Where are the electrons of No¹³⁺?

The nobelium ion No¹³⁺ has 89 electrons and a fixed nucleus, with H = Σᵢ(−½∇ᵢ² − 102/rᵢ) + W (continuum, nonrelativistic, atomic units), where W sums 1/rᵢⱼ over 3916 pairs. Let n count the electrons within R of the nucleus. Bound ⟨n⟩ in an exact ground state, of energy E, for R = 0.02, 0.066, 0.17, 0.45 and 1.4 bohr.

Bounds are rounded outwards (lower ones down, upper ones up). The gap and percentages come from the printed numbers.

The Hartree–Fock determinant [Xe] 4f¹⁴ 5d¹⁰ 5f¹⁰ 6s ⁶I gives E ≤ −32740. So for any number t, a lower bound L on H + tn gives, in the ground state, t⟨n⟩ ≥ L − E ≥ L + 32740. Smearing the 89 electrons to Gaussians of width s lowers their repulsion, and their difference from a screening charge (charges q shaped like exp(−r²/a²)) has a positive Coulomb energy. Dropping that square gives Onsager's inequality W ≥ Σᵢu(rᵢ) − D, with u(r) = maxₛ[Σq erf(r/√(a² + s²))/r − 1/(√(2π)s)] and D = ΣΣqq′/√(π(a² + a′²)). That leaves independent electrons, whose lowest levels we add up. At t = 0, (q, a) = (3.2, 0.019), (13.1, 0.068), (34.4, 0.2), (38, 0.58) gives D ≤ 11873.39 (the unrounded sum of self-energies near 215, 1007, 2360, 993 and cross terms near 670, 618, 236, 2407, 962, 2404). At a few radii, with one term for each Gaussian and the smeared electron's self-energy last, adding the terms as rounded:

r | best s | u(r) | screened charge 102 − ru
0.01 | 0.011 | 154 + 213 + 194 + 74 − 36 = 599 | 96.0
0.03 | 0.016 | 97 + 199 + 192 + 74 − 25 = 537 | 85.9
0.1 | 0.034 | 32.0 + 122.8 + 176.9 + 73.1 − 11.7 = 393.1 | 62.7
0.3 | 0.082 | 10.7 + 43.7 + 109.0 + 67.3 − 4.9 = 225.8 | 34.3
1 | 0.30 | 3.20 + 13.10 + 34.40 + 36.85 − 1.33 = 86.22 | 15.8
3 | 1.2 | 1.07 + 4.36 + 11.46 + 12.65 − 0.33 = 29.21 | 14.4

Lower bounds on the filled levels of −½∇² − 102/r + u are 1s² −4618.82, 2s² −831.62, 2p⁶ −810.02, 3s² −225.35, 3p⁶ −214.01, 3d¹⁰ −192.19, 4s² −67.26, 4p⁶ −61.70, 4d¹⁰ −51.09, 4f¹⁴ −36.16, 5s² −21.79, 5p⁶ −19.42, 5d¹⁰ −15.10, 5f¹¹ −9.68, so E ≥ −21357.10 − 11873.39 ≥ −33231. That gap, 491 or 1.5% of the upper bound's size, gets divided by t, so t can't be small, while a large t distorts the atom.

The term tn is a barrier of radius R for t > 0, which bounds the count from below, and a well for t < 0, which bounds it from above. The screening is refitted each time. The table has the best t tried from a round series, and, if that gives information, a smaller and a larger one.

R | t | L | count
0.02 | 1000 | −31262 | ≥ 1.4
0.02 | 2000 | −29484 | ≥ 1.6
0.02 | 5000 | −25542 | ≥ 1.4
0.02 | −1000 | −35412 | ≤ 2.7
0.02 | −2000 | −37847 | ≤ 2.6
0.02 | −5000 | −47474 | ≤ 3.0
0.066 | 200 | −31302 | ≥ 7.1
0.066 | 500 | −28748 | ≥ 7.9
0.066 | 1000 | −25626 | ≥ 7.1
0.066 | −200 | −35354 | ≤ 13.1
0.066 | −500 | −38973 | ≤ 12.5
0.066 | −1000 | −46313 | ≤ 13.6
0.17 | 70 | −31320 | ≥ 20.2
0.17 | 150 | −29334 | ≥ 22.7
0.17 | 300 | −26434 | ≥ 21.0
0.17 | −70 | −35326 | ≤ 37.0
0.17 | −150 | −38007 | ≤ 35.2
0.17 | −300 | −43841 | ≤ 37.1
0.45 | 30 | −31474 | ≥ 42.2
0.45 | 70 | −29455 | ≥ 46.9
0.45 | 150 | −26703 | ≥ 40.2
0.45 | −20 | −34464 | ≤ 86.2
0.45 | −50 | −36456 | ≤ 74.4
0.45 | −100 | −40382 | ≤ 76.5
1.4 | 20 | −31615 | ≥ 56.2
1.4 | 50 | −29689 | ≥ 61.0
1.4 | 100 | −26991 | ≥ 57.4
1.4 | −700 | −95525 | ≤ 89.7 (no information)

For the barrier of height 70 and radius 0.45, (q, a) = (2.9, 0.018), (12, 0.062), (18.9, 0.16), (53.6, 0.63) gives D ≤ 9490.07 and, per electron, the lower bounds 1s² −4597.25, 2s² −811.73, 2p⁶ −789.97, 3s² −201.00, 3p⁶ −190.31, 3d¹⁰ −170.14, 4s² −39.38, 4p⁶ −34.93, 4d¹⁰ −26.82, 5s² −20.53, 5p⁶ −17.74, 4f¹⁴ −16.68, 5d¹⁰ −12.62, 6s² −10.10, 6p⁶ −9.10, 5g³ −7.51, so H + tn ≥ −19964.13 − 9490.07 ≥ −29455. Hence ⟨n⟩ ≥ (−29455 + 32740)/70 ≥ 46.9. Keeping the screening of t = 0 would give only 39.2.

For the well of depth 50 and radius 0.45, (q, a) = (3.2, 0.019), (14.1, 0.069), (36.9, 0.22), (34.3, 0.41) gives D ≤ 13523.06 and, per electron, the lower bounds 1s² −4640.10, 2s² −854.03, 2p⁶ −832.14, 3s² −250.28, 3p⁶ −238.72, 3d¹⁰ −216.36, 4s² −94.49, 4p⁶ −88.80, 4d¹⁰ −77.97, 4f¹⁴ −62.83, 5s² −23.18, 5p⁶ −20.75, 5d¹⁰ −16.49, 5g¹¹ −12.54, so H + tn ≥ −22932.38 − 13523.06 ≥ −36456. Hence ⟨n⟩ ≤ (−36456 + 32740)/(−50) ≤ 74.4. Keeping the screening of t = 0 would give only 77.4.

Taking the best rows, and that the count lies between 0 and 89:

R | subshells with ⟨r⟩ < R | determinant's count | certified count | enclosed charge 102 − ⟨n⟩
0.02 | 1s | 2.1 | 1.6 to 2.6 | 99.4 to 100.4
0.066 | 1s 2s 2p | 10.0 | 7.9 to 12.5 | 89.5 to 94.1
0.17 | 1s 2s 2p 3s 3p 3d | 28.2 | 22.7 to 35.2 | 66.8 to 79.3
0.45 | 1s 2s 2p 3s 3p 3d 4s 4p 4d 4f | 59.8 | 46.9 to 74.4 | 27.6 to 55.1
1.4 | 1s 2s 2p 3s 3p 3d 4s 4p 4d 4f 5s 5p 5d 5f 6s | 88.1 | 61.0 to 89.0 | 13.0 to 41.0

The intervals span 48%, 46%, 44%, 46% and 32% of the determinant's counts. On average at most 28.0 electrons lie beyond 1.4 bohr.